An organic radical with 21 nuclei, in a field

An electron spin 1/2 has H = 700 Sᶻ + Σ A S·I (model values, MHz) with 1 × ¹⁴N (I = 1, A = 30), 9 × ¹H (I = 1/2, A = 20), 3 × ²H (I = 1, A = 12), 6 × ¹⁹F (I = 1/2, A = 2) and 2 × ¹H (I = 1/2, A = −24). Bound the lowest energy E at M = Sᶻ + Σ Iᶻ = −9, 0 and 9.

Bounds are rounded outwards (lower ones down, upper ones up), and the pieces' minima and the coefficients in Hψ/ψ are rounded down. Gains and percentages come from the printed bounds.

A star of bonds has no sign problem, so by Perron–Frobenius each group's total spin K is maximal in the lowest state, K = (1, 9/2, 3, 3, 1). Give each a piece A S·K + βSᶻ − μm, with m = Sᶻ + Kᶻ. These sum to H − μM if Σβ = 700 + 4μ, and then E ≥ μM + the sum of their minima. Their lower Breit–Rabi levels are −A/4 − μm − ½√(A²(K+½)² + 2Aβm + β²), or AK/2 ± β/2 − μm in the stretched states m = ±(K+½). With μ = 0, β = (242, 284, 149, 25, 0) gives E ≥ −137.740 − 189.456 − 93.699 − 15.699 − 12.000 = −448.594 at every M.

Barta's bound is E ≥ min Hψ/ψ for any ψ > 0, with the off-diagonal elements made negative. View a group as 2K qubits with n up, and take ψ = Π zⁿ. To the diagonal energy, flip-flops add −Σ|A|z(2K − n)/2 with the electron up, and −Σ|A|n/(2z) with it down.

M = −9. The basis state Sᶻ = −1/2, Kᶻ = (1, −5/2, −3, −3, −1) gives E ≤ −(700 + 30×1 − 20×5/2 − 12×3 − 2×3 + 24×1)/2 = −331. With μ = −11.7 the minima are:
  A = 30, β = 184.2, at m = 1/2: −7.5 + 5.85 − ½√(45² + 5526 + 184.2²) ≥ −103.484
  A = 20, β = 435.4, at m = −3: −5 − 35.1 − ½√(100² − 52248 + 435.4²) ≥ −232.015
  A = 12, β = 62.2, at m = −7/2 (stretched): 18 − 31.1 − 40.95 ≥ −54.050
  A = 2, β = −5.1, at m = −7/2 (stretched): 3 + 2.55 − 40.95 ≥ −35.400
  A = −24, β = −23.5, at m = −3/2 (stretched): −12 + 11.75 − 17.55 ≥ −17.800
So E ≥ −103.484 − 232.015 − 54.050 − 35.400 − 17.800 + 105.3 = −337.449. With z = (7.9, 3.65, 0.891, 0.0852, 1), Hψ/ψ is at least:
  electron up, Σn = 3: −341.088 + 133.5n₁ + 46.5n₂ + 11.346n₃ + 1.085n₄, least at (0, 0, 0, 1, 2): −340.003
  electron down, Σn = 4: −281 − 16.899n₁ − 12.74n₂ − 12.735n₃ − 12.738n₄, least at (2, 2, 0, 0, 0): −340.278
So E ≥ −340.278 by Barta. Diagonalizing 93 states certifies [−334.9824, −334.9823], with ⟨Kᶻ⟩ ≈ (0.87, −2.43, −2.95, −3.00, −1.00).

M = 0. The basis state Sᶻ = −1/2, Kᶻ = (1, 9/2, −1, −3, −1) gives E ≤ −(700 + 30×1 + 20×9/2 − 12×1 − 2×3 + 24×1)/2 = −413. With μ = −6.23 the minima are:
  A = 30, β = 214, at m = 1/2: −7.5 + 3.115 − ½√(45² + 6420 + 214²) ≥ −120.834
  A = 20, β = 248.08, at m = 4: −5 + 24.92 − ½√(100² + 39692.8 + 248.08²) ≥ −146.841
  A = 12, β = 226, at m = −3/2: −3 − 9.345 − ½√(42² − 8136 + 226²) ≥ −118.062
  A = 2, β = 1, at m = −7/2 (stretched): 3 − 0.5 − 21.805 ≥ −19.305
  A = −24, β = −14, at m = −3/2 (stretched): −12 + 7 − 9.345 ≥ −14.345
So E ≥ −120.834 − 146.841 − 118.062 − 19.305 − 14.345 = −419.387. With z = (5.49, 5.49, 5.49, 1, 1), Hψ/ψ is at least:
  electron up, Σn = 12: −605.44 + 97.35n₁ + 64.9n₂ + 38.94n₃ + 2n₄, least at (0, 0, 4, 6, 2): −437.68
  electron down, Σn = 13: −281 − 17.733n₁ − 11.822n₂ − 7.093n₃ − 2n₄, least at (2, 9, 2, 0, 0): −437.05
So E ≥ −437.68 by Barta. Diagonalizing 786 states certifies [−415.393, −415.392], with ⟨Kᶻ⟩ ≈ (0.99, 4.42, −0.92, −3.00, −1.00).

M = 9. The basis state Sᶻ = −1/2, Kᶻ = (1, 9/2, 3, 2, −1) gives E ≤ −(700 + 30×1 + 20×9/2 + 12×3 + 2×2 + 24×1)/2 = −442. With μ = −0.9 the minima are:
  A = 30, β = 239, at m = 1/2: −7.5 + 0.45 − ½√(45² + 7170 + 239²) ≥ −135.810
  A = 20, β = 279, at m = 4: −5 + 3.6 − ½√(100² + 44640 + 279²) ≥ −183.390
  A = 12, β = 146, at m = 5/2: −3 + 2.25 − ½√(42² + 8760 + 146²) ≥ −89.969
  A = 2, β = 35, at m = 3/2: −0.5 + 1.35 − ½√(7² + 210 + 35²) ≥ −18.412
  A = −24, β = −2.6, at m = −1/2: 6 − 0.45 − ½√(36² − 62.4 + 2.6²) ≥ −12.060
So E ≥ −135.810 − 183.390 − 89.969 − 18.412 − 12.060 − 8.1 = −447.741. With z = (13.48, 20.72, 35.19, 216.2, 1), Hψ/ψ is at least:
  electron up, Σn = 21: −4576.24 + 217.2n₁ + 217.2n₂ + 217.14n₃ + 217.2n₄, least at (2, 9, 6, 2, 2): −449.8
  electron down, Σn = 22: −281 − 16.113n₁ − 10.483n₂ − 6.171n₃ − 1.005n₄, least at (2, 9, 6, 5, 0): −449.624
So E ≥ −449.8 by Barta. Diagonalizing 93 states certifies [−443.83187, −443.83186], with ⟨Kᶻ⟩ ≈ (1.00, 4.50, 3.00, 2.00, −1.00).

Each bound's distance from the upper end of E's enclosure, relative to that end's gain below the basis state. The last two bounds optimize a log ψ that is quadratic in the n's:
M | gain | pieces | Barta | quadratic, lower | quadratic, upper
−9 | 3.9823 | 62% | 133% | −335.32 (8.5%) | −334.9751 (0.18%)
0 | 2.392 | 167% | 932% | −416.52 (47%) | −415.381 (0.46%)
9 | 1.83186 | 213% | 326% | −443.931 (5.4%) | −443.83181 (<0.01%)